Sums of squares for a spin-½ chain with XXZ, ZXX, XX and X terms

Each site n ∈ ℤ has a spin ½, with Pauli matrices Xₙ, Yₙ, Zₙ, and

H = Σₙ [XₙXₙ₊₁Zₙ₊₂ + ZₙXₙ₊₁Xₙ₊₂ + 0.75 XₙXₙ₊₁ − Xₙ].

Bound the ground-state energy per site, e, by writing H as a constant plus squares.

Bounds are rounded outwards (lower ones down, upper ones up), but values after ≈ are rounded to the nearest. Gaps come from the printed numbers.

Term by term, e ≥ −3.75. Anticommuting terms do better, with a term shared among its translates where that helps: (X₁X₂Z₃ − X₃)² = 2 and (0.5Z₁X₂X₃ + 0.75X₁X₂ + 0.5Z₂X₃X₄)² = 1.0625, so e ≥ −√2 − √1.0625 ≥ −2.445.

A square A†A has a nonnegative mean, and a Pauli string's lies in [−1, 1]. Write ≃ for equality once summed over translates.
A = 10 − 5X₂ + 6X₁X₂ + 8Z₂X₃X₄ has A†A = 225 − 60X₁ − 100X₂ + 120X₁X₂ + 160Z₂X₃X₄ ≃ 225 − 160X₁ + 120X₁X₂ + 160Z₁X₂X₃.
B = 2 + X₁X₂Z₃ + X₂X₃Z₄ + X₃X₄Z₅ has B†B = 7 + 4X₁X₂Z₃ + 4X₂X₃Z₄ + 4X₃X₄Z₅ ≃ 7 + 12X₁X₂Z₃.
The summand of H is then ≃ (1/160) A†A + (1/12) B†B − 191/96, so e ≥ −191/96 ≈ −1.9896.

A better choice:
C = 3 + X₁X₂ + 2Z₁X₂X₃ + 2Z₂X₃X₄ has C†C = 18 + 6X₁X₂ + 12Z₁X₂X₃ + 12Z₂X₃X₄ ≃ 18 + 6X₁X₂ + 24Z₁X₂X₃.
D = 1 − X₁ − X₂ + X₁X₂ has D†D = 4 − 4X₁ − 4X₂ + 4X₁X₂ ≃ 4 − 8X₁ + 4X₁X₂.
E = 5 + 3X₁X₂Z₃ + 3X₂X₃Z₄ + 3X₃X₄Z₅ has E†E = 52 + 30X₁X₂Z₃ + 30X₂X₃Z₄ + 30X₃X₄Z₅ ≃ 52 + 90X₁X₂Z₃.
The summand of H is then ≃ (1/24) C†C + (1/8) D†D + (1/90) E†E − 329/180, so e ≥ −329/180 ≈ −1.8278.

A better choice:
F = 8 − X₃ + 2X₂X₃ + 4Z₁X₂X₃ + 4Z₂X₃X₄ + 4Z₃X₄X₅ has F†F = 117 + 16Z₁ − 4X₂ − 16X₃ − 8Z₁X₂ + 32X₂X₃ − 8Z₂X₄ + 64Z₁X₂X₃ + 64Z₂X₃X₄ + 64Z₃X₄X₅ ≃ 117 − 20X₁ + 16Z₁ + 32X₁X₂ − 8Z₁X₂ − 8Z₁X₃ + 192Z₁X₂X₃.
G = 9 − 2X₃ + 3X₃X₄ + X₁Z₃ + 5X₁X₂Z₃ + 5X₂X₃Z₄ + 4X₃X₄Z₅ has G†G = 161 + 10X₂ − 36X₃ − 12X₄ + 24Z₅ + 54X₃X₄ − 16X₄Z₅ + 18X₁Z₃ − 20X₂Z₄ + 90X₁X₂Z₃ + 90X₂X₃Z₄ + 72X₃X₄Z₅ ≃ 161 − 38X₁ + 24Z₁ + 54X₁X₂ − 16X₁Z₂ − 2X₁Z₃ + 252X₁X₂Z₃.
J = 5 − 9X₂ − 9X₃ + 8X₂X₃ + 3Z₂X₃ − 3X₁Z₃ − 2X₂X₃Z₄ has J†J = 273 − 234X₂ − 54Z₂ − 234X₃ − 32Z₄ + 242X₂X₃ + 30Z₂X₃ + 36X₃Z₄ − 30X₁Z₃ + 36X₂Z₄ + 54X₁X₂Z₃ − 20X₂X₃Z₄ ≃ 273 − 468X₁ − 86Z₁ + 242X₁X₂ + 36X₁Z₂ + 30Z₁X₂ + 6X₁Z₃ + 34X₁X₂Z₃.
K = X₂ − Z₁X₂ − X₂X₃ + Z₁X₂X₃ has K†K = 4 − 4Z₁ − 4X₃ + 4Z₁X₃ ≃ 4 − 4X₁ − 4Z₁ + 4Z₁X₃.
The summand of H is then ≃ 0.0052 F†F + 0.00376 G†G + 0.00152 J†J + 0.01 K†K − 1.66872 − 0.00176 X₁ − 0.00272 Z₁ + 0.01272 X₁X₂ + 0.00544 X₁Z₂ − 0.004 Z₁X₂ − 0.0016 X₁Z₃ + 0.0016 Z₁X₃ + 0.0008 X₁X₂Z₃ + 0.0016 Z₁X₂X₃, so e ≥ −1.70096, after subtracting the sizes of the leftover strings.

Matrix-product states of bond dimension χ give e ≤ −1.438 (χ = 2) and −1.456 (χ = 4 to 32). From its unrounded means, the best has ⟨F†F⟩ = 16.5, ⟨G†G⟩ = 20.1, ⟨J†J⟩ = 30 and ⟨K†K⟩ = 1.5. With their weights these contribute 0.086 + 0.076 + 0.046 + 0.015 = 0.223 to its excess of about 0.245 over −1.70096, and the leftover strings the rest. The best product state found has −1.344, which puts the correlation energy at about 0.112. Gaps to −1.456 below are fractions of that.

A semidefinite program finds the best squares built from all strings, of limited length, in a window of sites, with leftover terms of H bounded by their size:

most factors | most sites spanned | window | strings | e ≥ | gap | time
1 | 1 | 4 | 13 | −2.917 | 13× | 0.01 s
1 | 1 | 12 | 37 | −2.917 | 13× | 0.02 s
2 | 2 | 4 | 40 | −1.801 | 308% | 0.02 s
2 | 2 | 10 | 112 | −1.790 | 298% | 0.3 s
2 | 3 | 6 | 100 | −1.597 | 126% | 0.2 s
3 | 3 | 4 | 112 | −1.787 | 296% | 0.1 s
3 | 3 | 6 | 208 | −1.517 | 54% | 2 s
2 | 3 | 10 | 184 | −1.579 | 110% | 2 s

So −1.517 ≤ e ≤ −1.456. The lower bound comes from the row (3, 3, 6), by a separate certificate that is not printed. The row (2, 3, 6) falls from −1.597 to −1.681 when the squares may not use Xₙ anywhere, −1.629 without ZₙXₙ₊₂, −1.629 without XₙZₙ₊₂, −1.623 without XₙZₙ₊₁, −1.623 without ZₙXₙ₊₁, −1.619 without Yₙ, −1.607 without YₙXₙ₊₁ and −1.607 without XₙXₙ₊₁. Other strings, which it uses no more than these, were not tested.

uncertified mean | best row's optimum | trial state
XₙXₙ₊₁Zₙ₊₂ | −0.522 | −0.442
ZₙXₙ₊₁Xₙ₊₂ | −0.522 | −0.442
XₙXₙ₊₁ | −0.206 | −0.641
Xₙ | 0.318 | 0.091
Zₙ | 0.104 | 0.416
XₙZₙ₊₁ | −0.132 | 0.098
ZₙXₙ₊₁ | −0.132 | 0.098
XₙZₙ₊₂ | −0.277 | −0.111
ZₙXₙ₊₂ | −0.277 | −0.111